Casimir bounds for spins 3/2 on a 14-site fragment of the triangular lattice

All 14 sites have spin s = 3/2. H = Σ J Sᵢ·Sⱼ over 21 bonds:
J = 1 on the path 1–2–…–5, the path 10–11–…–14, 1–6, 2–7, 3–7, 3–8, 4–8, 5–9, 6–10, 7–8, 7–11, 7–12, 8–12, 8–13, 9–14
Bound E₀, the lowest of its 2.7×10⁸ energies, by splitting H into solvable pieces.

Bounds are rounded outwards (lower ones down, upper ones up). Gaps, the slack and its shares come from the printed numbers.

If H is a sum of pieces, E₀ is at least the sum of their lowest eigenvalues. S(A) sums the spins on the sites A, so S(A)² = Σ s(s+1) + 2Σ Sᵢ·Sⱼ. Two such spins of sizes a and b, coupled to c (written a ⊗ b → c), have S(A)·S(B) = [c(c+1) − a(a+1) − b(b+1)]/2. Images are under the 4 symmetries generated by (1 5)(2 4)(6 9)(7 8)(10 14)(11 13) and (1 10)(2 11)(3 12)(4 13)(5 14).

Minimizing each bond, E₀ ≥ −21×(3/2)×(3/2 + 1) = −78.75. That would need S₇·S(2,3,8,11,12) = −5×3.75 = −18.75, below its minimum −12.75.

A star is a site with some of its neighbours. A linear program shares the couplings among stars:
  0.5 S₇·S(2,3,8,11,12) ≥ −0.5×(3/2)×(15/2 + 1) = −6.375; likewise S₈·S(3,4,7,12,13)
  0.5 S₃·S(2,4,7,8) ≥ −0.5×(3/2)×(6 + 1) = −5.25; likewise S₁₂·S(7,8,11,13)
  0.5 S₂·S(1,3,7) ≥ −0.5×(3/2)×(9/2 + 1) = −4.125; likewise S₄·S(3,5,8), S₁₁·S(7,10,12) and S₁₃·S(8,12,14)
  0.5 S₁·S(2,6) ≥ −0.5×(3/2)×(3 + 1) = −3; likewise S₅·S(4,9), S₁₀·S(6,11) and S₁₄·S(9,13)
  0.5 S₆·S(1,10) ≥ −0.5×(3/2)×(3 + 1) = −3; likewise S₉·S(5,14)
Pairs in several pieces get their full J: 2×0.5 = 1 on 1–2, 1–6, 2–3, 2–7, 3–7, 7–8 (and pairs equivalent by symmetry). So E₀ ≥ −2×6.375 − 2×5.25 − 4×4.125 − 4×3 − 2×3 = −57.75. No weights do better: ⟨Sᵢ·Sⱼ⟩ = −3 on 1–2, 1–6, 2–3, 3–4, 4–5, 5–9, 6–10, 9–14, 10–11, 11–12, 12–13, 13–14; −2.25 on 2–7, 3–7, 3–8, 4–8, 7–11, 7–12, 8–12, 8–13; −3.75 on 7–8 obeys all such inequalities at this energy. But it makes S(3,7,8)² = 11.25 + 2×(−2×2.25 − 3.75) = −5.25, below its minimum 0.75.

Adding triangles:
  S₁·S(2,6) ≥ −(3/2)×(3 + 1) = −6; likewise S₅·S(4,9), S₁₀·S(6,11) and S₁₄·S(9,13)
  0.5 S(2,3,7)² ≥ 0.5×(1/2)×(3/2) = 0.375; likewise S(3,4,8)², S(7,11,12)² and S(8,12,13)²
  S₇·S₈ ≥ −(3/2)×(3/2 + 1) = −3.75
Subtract the squares' s(s+1) terms, 6×3.75 = 22.5. So E₀ ≥ −4×6 + 4×0.375 − 3.75 − 22.5 = −48.75. Bicliques such as S(2,8)·S(3,7) gain nothing.

S(A)², S(B)² and S(A)·S(B) commute, so mixed pieces are solvable too, bonded or not:
  (103/250) S₇·S(2,3,8,11,12) + (7/100) S(2,3,8,11,12)² is least at 3/2 ⊗ 7/2 → 2: (103/250)×(−27/4) + (7/100)×(63/4) = −3357/2000 [2 images]
  −(11/250) S(1,4)·S(2,3,7) + (11/250) S(2,3,7)² is least at 3 ⊗ 3/2 → 9/2: −(11/250)×(9/2) + (11/250)×(15/4) = −33/1000 [4 images]
  −(7/100) S(2,3)·S(8,11,12) + (79/1000) S(2,3)² + (7/1000) S(8,11,12)² is least at 0 ⊗ 1/2 → 1/2: −(7/100)×0 + (79/1000)×0 + (7/1000)×(3/4) = 21/4000 [4 images]
  (29/125) S₃·S(2,4,7,8) + (11/250) S(2,4,7,8)² is least at 3/2 ⊗ 3 → 3/2: (29/125)×(−6) + (11/250)×12 = −108/125 [2 images]
  −(7/100) S₁·S(2,3,7) + (7/200) S(2,3,7)² is least at 3/2 ⊗ 3/2 → 3: −(7/100)×(9/4) + (7/200)×(15/4) = −21/800 [4 images]
  (171/500) S₂·S(1,3,7) + (57/1000) S(1,3,7)² is least at 3/2 ⊗ 9/2 → 3: (171/500)×(−33/4) + (57/1000)×(99/4) = −5643/4000 [4 images]
  (193/250) S₁·S(2,6) ≥ −(193/250)×(3/2)×(3 + 1) = −579/125; likewise S₅·S(4,9), S₁₀·S(6,11) and S₁₄·S(9,13)
  (57/250) S₆·S(1,10) ≥ −(57/250)×(3/2)×(3 + 1) = −171/125; likewise S₉·S(5,14)
  −(16/125) S₂·S₈ ≥ −(16/125)×(3/2)×(3/2) = −36/125; likewise S₄·S₇, S₇·S₁₃ and S₈·S₁₁
Pairs in several pieces get their full J: 193/250 + 171/500 − 11/250 − 7/100 = 1 on 1–2; 57/500 − 11/250 − 7/100 = 0 on 1–3, 1–7; 193/250 + 57/250 = 1 on 1–6; 171/500 + 29/125 + 79/500 + 7/50 + 11/125 + 7/100 + 7/500 − 11/250 = 1 on 2–3; 11/125 − 2×11/250 = 0 on 2–4; 103/250 + 171/500 + 2×11/125 + 7/100 = 1 on 2–7; 7/50 + 11/125 + 7/500 − 11/250 − 7/100 − 16/125 = 0 on 2–8; 7/50 − 2×7/100 = 0 on 2–11, 2–12; 103/250 + 29/125 + 7/50 + 57/500 + 11/125 + 7/100 + 7/500 − 7/100 = 1 on 3–7; 2×7/50 − 4×7/100 = 0 on 3–12; 2×103/250 + 2×11/125 = 1 on 7–8 (and pairs equivalent by symmetry). Subtract the squares' s(s+1) terms, (17/5)×(15/4) = 51/4. So E₀ ≥ −2×3357/2000 − 4×33/1000 + 4×21/4000 − 2×108/125 − 4×21/800 − 4×5643/4000 − 4×579/125 − 2×171/125 − 4×36/125 − 51/4 = −4611/100.

Any state's mean energy bounds E₀ from above. A collinear state with 2, 4, 6, 7, 9, 11, 13 down frustrates 2–7, 3–8, 7–11, 8–12 and gives −17×2.25 + 4×2.25 = −29.25. In a coupled state Sᵢ acts as gᵢS(A) (projection theorem), with g = 1 at first. Joining A to B adds the energy K times the product S(A)·S(B), where K = Σ J gᵢgⱼ over the bonds between them:
  Align S(3,12) to 3: g = 1/2.
  Align S(4,9) to 3: g = 1/2.
  Align S(6,11) to 3: g = 1/2.
  S(4,9) with S₅, 3 ⊗ 3/2 → 3/2: product (3.75 − 12 − 3.75)/2 = −6, K = 2×1×(1/2) = 1, energy −6; g scales by (12 − 6)/3.75 = 8/5 and −3/5.
  S(4,5,9) with S₁₃, 3/2 ⊗ 3/2 → 3: product (12 − 3.75 − 3.75)/2 = 2.25, K = 0, energy 0; g scales by 1/2 and 1/2.
  S(4,5,9,13) with S₁₄, 3 ⊗ 3/2 → 3/2: product (3.75 − 12 − 3.75)/2 = −6, K = 1×(2/5) + 1×(1/2) = 0.9, energy −5.4; g scales by (12 − 6)/3.75 = 8/5 and −3/5.
  S(6,11) with S₁₀, 3 ⊗ 3/2 → 3/2: product (3.75 − 12 − 3.75)/2 = −6, K = 2×1×(1/2) = 1, energy −6; g scales by (12 − 6)/3.75 = 8/5 and −3/5.
  S(4,5,9,13,14) with S₇, 3/2 ⊗ 3/2 → 3: product (12 − 3.75 − 3.75)/2 = 2.25, K = 0, energy 0; g scales by 1/2 and 1/2.
  S(3,12) with S(4,5,7,9,13,14), 3 ⊗ 3 → 3: product (12 − 12 − 12)/2 = −6, K = 1×(8/25)×(1/2) + 2×1×(1/2)×(1/2) + 1×(2/5)×(1/2) = 0.86, energy −5.16; g scales by 1/2 and 1/2.
  S₂ with S(6,10,11), 3/2 ⊗ 3/2 → 3: product (12 − 3.75 − 3.75)/2 = 2.25, K = 0, energy 0; g scales by 1/2 and 1/2.
  S₁ with S(2,6,10,11), 3/2 ⊗ 3 → 3/2: product (3.75 − 3.75 − 12)/2 = −6, K = 1×(1/2) + 1×(2/5) = 0.9, energy −5.4; g scales by (3.75 − 6)/3.75 = −3/5 and 8/5.
  S(1,2,6,10,11) with S₈, 3/2 ⊗ 3/2 → 3: product (12 − 3.75 − 3.75)/2 = 2.25, K = 0, energy 0; g scales by 1/2 and 1/2.
  S(1,2,6,8,10,11) with S(3,4,5,7,9,12,13,14), 3 ⊗ 3 → 0: product (0 − 12 − 12)/2 = −12, K = 2×1×(1/4)×(2/5) + 3×1×(1/4)×(1/2) + 1×(4/25)×(1/2) + 1×(1/5)×(1/2) + 2×1×(1/4)×(8/25) = 0.915, energy −10.98.
So E₀ ≤ −2×6 − 2×5.4 − 5.16 − 10.98 = −38.94, with S = 0.

method | certified E₀ | relative gap to −41.720
21 bonds | ≥ −78.750 | 89%
+ 96 stars | ≥ −57.750 | 38%
+ 6 triangles | ≥ −48.750 | 17%
+ 5 bicliques | ≥ −48.750 | 17%
30 pieces as above | ≥ −46.110 | 11%
best mixed pieces found on pairs, ≤ 6 connected sites, stars or bicliques (0.4 s) | ≥ −45.996 | 10%
SDP, ⟨O†O⟩ ≥ 0 for O linear in the spins (29 moments, <0.1 s) | ≥ −55.425 | 33%
SDP, O quadratic (1137 moments, 2 s) | ≥ −42.534 | 2.0%
collinear | ≤ −29.250 | 30%
coupled | ≤ −38.940 | 6.7%
matrix-product state (80 multiplets kept, S = 0, 2 s) | ≤ −41.720 | 0

Uncertified ⟨Sᵢ·Sⱼ⟩, averaged over images, in the matrix-product state (coupled state in brackets): −2.83 (−3.00) on 1–2, −2.87 (−2.70) on 1–6, −1.96 (−1.08) on 2–3, −1.44 (−1.08) on 2–7, −0.74 (−1.50) on 3–7, −2.34 (−1.50) on 7–8. The last split's slack, −41.72 + 46.11 = 4.39, divides among its pieces by how far their means in that state (from unrounded correlations) exceed their minima:
piece | mean | minimum | share with images
0.772 S₁·S(2,6) | −4.40 | −4.632 | 21%
−0.044 S(1,4)·S(2,3,7) + 0.044 S(2,3,7)² | 0.16 | −0.033 | 18%
−0.07 S(2,3)·S(8,11,12) + 0.079 S(2,3)² + 0.007 S(8,11,12)² | 0.19 | 21/4000 | 17%
−0.07 S₁·S(2,3,7) + 0.035 S(2,3,7)² | 0.13 | −21/800 | 14%
0.342 S₂·S(1,3,7) + 0.057 S(1,3,7)² | −1.297 | −5643/4000 | 10%
−0.128 S₂·S₈ | −0.219 | −0.288 | 6%
0.412 S₇·S(2,3,8,11,12) + 0.07 S(2,3,8,11,12)² | −1.55 | −1.6785 | 6%
0.232 S₃·S(2,4,7,8) + 0.044 S(2,4,7,8)² | −0.75 | −0.864 | 5%
0.228 S₆·S(1,10) | −1.308 | −1.368 | 3%